The spatial extent of HSiAs from energy bounds alone

HSiAs is linear, in the order H–Si–As along z. It has Si–H = 1.49 Å and Si–As = 2.06 Å. Ĥ is the Coulomb Hamiltonian of 10 electrons (38 more are frozen) in 9 orbitals: 10σ² 11σ² 12σ² 5π⁴ of Hartree–Fock (RHF) in cc-pVDZ, and the span of their 4 most occupied MP2 natural virtuals. Its rounded integrals define a finite-basis problem, not the continuum one. Energies are in mEh, with totals counted from E(RHF) = −2523.616 Eh. The Fock levels are 10σ −795 (60% on As), 11σ −636 (42% on Si), 12σ −418 (61% on As), 5π −309 (61% on As), 6π 96 (56% on Si), 13σ 163 and 14σ 435. Percentages are uncertified weights of orbitals on atoms and, below, of vectors in excitations i → a of the RHF determinant (only the largest are listed).

ψ is the lowest of 1436 ¹A₁ states (in C₂v), and A is the spatial extent, Σr² over the 10 active electrons, about the centre of nuclear charge (in a₀²). Operators are projected on these states. Enclose ⟨A⟩ in ψ from the concavity of the lowest energy of Ĥ + λA, using a sharp floor under the second level and these trial states, found anew at each λ in fixed orbitals: configuration interaction truncated by excitation rank. Bounds are rounded outwards. Widths are taken from the printed bounds; other table entries, intermediate steps and diagnostics use unrounded values.

As exceptions, the worked example's bounds on ⟨A⟩, its δ, each λ* and ratios quoted in the text come from the printed numbers. The Ritz bound U is rounded up, and Temple's L down.

Shell by shell, RHF gives 2×6.895 (10σ) + 2×21.328 (11σ) + 2×11.878 (12σ) + 4×10.236 (5π) ≈ 121.15. A's spectrum lies between A₋ = 72.2 and A₊ = 163.4. With ψ as a trial state, the lowest ¹A₁ level of Ĥ + λ(A − 121) obeys E₀(λ) ≤ E₀(0) + λ(⟨A⟩ − 121). So ⟨A⟩ is enclosed by a Ritz bound U ≥ E₀(0) and Temple's L = E − σ²/(β − E) ≤ E₀(±λ), where E and σ are a trial state's mean energy and spread. β is the second level (at λ = 0, 93% 5π → 6π) rounded down, and is proved by an untimed Cholesky factorization after lifting the lowest state. λ is in mEh per a₀².

CISDTQ (751 functions) has U = −96.49. At λ = 5, L = −101.344 − 34.962²/(85 + 101.344) ≈ −107.91, so ⟨A⟩ ≥ 121 + (−107.91 + 96.49)/5 ≈ 118.7. At λ = −5, L = −104.607 − 28.602²/(83 + 104.607) ≈ −108.97, so ⟨A⟩ ≤ 121 + (−96.49 + 108.97)/5 ≈ 123.5.
λ | E | σ | β | L | ⟨A⟩
−20 | −197.43 | 46.0 | −11 | −208.80 | ≤ 126.7
−10 | −124.75 | 32.2 | 63 | −130.26 | ≤ 124.4
−5 | −104.61 | 28.6 | 83 | −108.97 | ≤ 123.5
−2 | −98.23 | 28.8 | 89 | −102.67 | ≤ 124.1
−1 | −97.11 | 29.3 | 90 | −101.69 | ≤ 126.2
0 | −96.49 | 29.9 | 91 | −101.27 | –
1 | −96.40 | 30.7 | 91 | −101.43 | ≥ 116.0
2 | −96.83 | 31.6 | 90 | −102.19 | ≥ 118.1
5 | −101.34 | 35.0 | 85 | −107.91 | ≥ 118.7
10 | −119.94 | 41.1 | 65 | −129.08 | ≥ 117.7
20 | −200.05 | 50.4 | −17 | −213.92 | ≥ 115.1

Summed over excited states, the uncertified curvature −E₀″(0) is χ = 2×4.86²/397 (24% 12σ → 13σ) + 2×3.45²/463 (47% 12σ 5π → 6π 13σ) + 2×5.72²/499 (34% 11σ → 13σ) + 2×4.64²/639 (44% 12σ → 14σ) + … ≈ 0.526. If the uncertainty δ = U − L(0) = 4.78 and χ stayed constant, ±λ would give a width of 2δ/λ + χλ, which is least, 4.5, at λ* = √(9.56/0.526) ≈ 4.3. Of the actual 4.8, rounding aside, about 55% comes from curvature, 41% from the errors of L and the rest from the error of U.

For each trial space, trying round λ in a range set by λ*, the excitation gap and A's spread, and with the width in units of 0.184, the distance from RHF's 121.145 to the uncertified true 121.329:
trial | dimension | ms each | δ | λ* | best λ tried | lower | upper | width
RHF | 1 | <0.1 | 980 | 61 | ±10 | A₋ | A₊ | 500
CISD | 78 | 2 | 79 | 17 | ±10 | 107 | 134 | 150
CISDT | 298 | 9 | 64 | 16 | ±20 | 113 | 130 | 92
CISDTQ | 751 | 86 | 4.8 | 4.3 | ±5 | 118.7 | 123.5 | 26
CISDTQ5 | 1163 | 330 | 2.1 | 2.8 | ±2 | 119.7 | 123.0 | 18
CISDTQ56 | 1380 | 620 | 0.033 | 0.35 | ±0.5 | 121.12 | 121.53 | 2.2

From CISDTQ to CISDTQ56, δ shrinks 150-fold and the width 12-fold. Every interval contains the RHF value, 121.145, so the direction of the correlation shift is not decided. Of the uncertified shift, 0.184, changes of occupation (chiefly 11σ −0.016, 12σ −0.050, 5π −0.175, 6π +0.186 and 13σ +0.051) supply 0.166. The other 0.018 is off-diagonal, A_pq times the density matrix, with its largest terms from 11σ–13σ (2×5.94×(−0.0390) ≈ −0.46), 12σ–14σ (2×4.35×0.0184 ≈ 0.16) and 12σ–13σ (2×4.30×0.0181 ≈ 0.16).

Varying Si–As, with new orbitals but λ kept near its best value above, CISDTQ56 gives:
Si–As | RHF value | β − U | δ | λ | lower | upper
1.80 Å | 108.43 | 246 | 0.011 | ±0.2 | 108.37 | 108.57
2.06 Å | 121.15 | 188 | 0.033 | ±0.5 | 121.12 | 121.53
2.40 Å | 139.44 | 136 | 0.15 | ±0.5 | 139.5 | 140.6
2.80 Å | 163.2 | 91 | 0.72 | ±1 | 163.7 | 166.4
3.30 Å | 196.35 | 43 | 2.8 | ±2 | 197.2 | 203.7

So ⟨A⟩ rises at each step from 1.80 Å to 3.30 Å.